Stretching zero-point energy of TeF₂

Consider the 2 bonds of TeF₂, leaving out all other motion: 1 and 2 are Te–F (1.908 Å, a = 1.75 Å⁻¹). With Δrᵢ a bond's extension and aᵢ its Morse parameter, let xᵢ = aᵢΔrᵢ ∈ ℝ, pᵢ = −i∂/∂xᵢ and yᵢ = 1 − exp(−xᵢ). Wilson's kinetic matrix and B3LYP/def2-TZVPP force constants, rounded and without couplings under 0.4%, give symmetric matrices g and f. In cm⁻¹, H = p·gp + y·fy, with

p·gp = 3.11(p₁² + p₂²) − 0.072p₁p₂,
y·fy = 31100(y₁² + y₂²) + 2300y₁y₂.

Bound its lowest eigenvalue E. All claims are about this model, not about experiment.

Bounds, including any figure marked "at least" or "at most", are rounded outwards (lower ones down, upper ones up); within lower bounds, ε and d·η/2 are rounded up, and the bonds' energies down, while the full N is shrunk slightly. The percentages below come from the printed numbers.

Uncoupled, each bond would be a Morse oscillator with energy √(gᵢᵢfᵢᵢ) − gᵢᵢ/4, in all 2·310.2225 = 620.4450. Since |2gᵢⱼpᵢpⱼ| ≤ ε(gᵢᵢpᵢ² + gⱼⱼpⱼ²) for ε = |gᵢⱼ|/√(gᵢᵢgⱼⱼ), and likewise for f, paying for the cross terms leaves the shares (0.988, 0.988) of the gᵢᵢ and (0.963, 0.963) of the fᵢᵢ. So E ≥ 2·302.58 = 605.16, and with one quantum in bond 1 the next level is at least 1205.73.

Completing a square with any vector field F(x) gives p·gp ≥ div F − F·g⁻¹F. Take F = N(y − η) for a matrix N with diagonal d, so that div F = Σdᵢ(1 − yᵢ), and put η = f⁻¹d/2. What remains is a quadratic form, and

E ≥ tr N − d·η/2 whenever f − Nᵀg⁻¹N ⪰ 0.

For N = diag(306.9, 306.9) that matrix has the pivots 811, 22.2, and E ≥ 613.8 − 1.47. The choice N = √(gf) makes the matrix vanish. Its trace is half the sum of the harmonic frequencies 613.9, 629.7, which before their rounding is at least 621.81665. It has d = (310.91, 310.91) and η = (0.00482, 0.00482), whose unrounded values give d·η/2 ≤ 1.49867. A rounded version that passes the test exactly is N = [310.9, 3.95; 3.95, 310.9], which gives 620.301.

From above, take the product of exp(−bᵢ(1 − mᵢ)xᵢ + bᵢyᵢ), with b = (100, 100) and means ⟨y⟩ = m = (0.00482, 0.00482). Its energy is 309.501 (kinetic) + 309.501 (variances) + 1.498 (m·fm). Ritz's method multiplies it by polynomials in y. Each distance below is to the best opposite bound, 620.318303 or 620.318304, relative to the anharmonic correction 1.49867.

method | bound | distance | time
N diagonal | ≥ 612.33 | 533% | 10 ms
N full (4 entries) | ≥ 620.31798 | 0.022% | <1 ms
degree 0 (1 function) | ≤ 620.51 | 13% | 10 ms
degree 2 (6 functions) | ≤ 620.31899 | 0.046% | 10 ms
degree 4 (15 functions) | ≤ 620.318304 | 6.7×10⁻⁵% | 10 ms
degree 6 (28 functions) | ≤ 620.318304 | 6.7×10⁻⁵% | 10 ms

Temple's inequality, with the variance 1.205×10⁻⁶ at degree 6 and the next level's bound 1205.73, gives E ≥ 620.318303. That beats the full N. So 620.318303 ≤ E ≤ 620.318304 for TeF₂, and the uncoupled value is too high by at least 0.12.

Relative to the diagonal, bonds 1 and 2 are coupled by −0.012 in g and 0.037 in f, and their y's have correlation −0.024 in the Ritz state. Ignoring it costs at most 8.0 from below (N diagonal) and at most 0.20 from above (a product).

Gaps and ratios use the printed bounds unless stated. Intermediate decimals and uncertified values are each rounded from full precision. The final lower bound is from Temple's inequality. The rounded N that is printed proves less.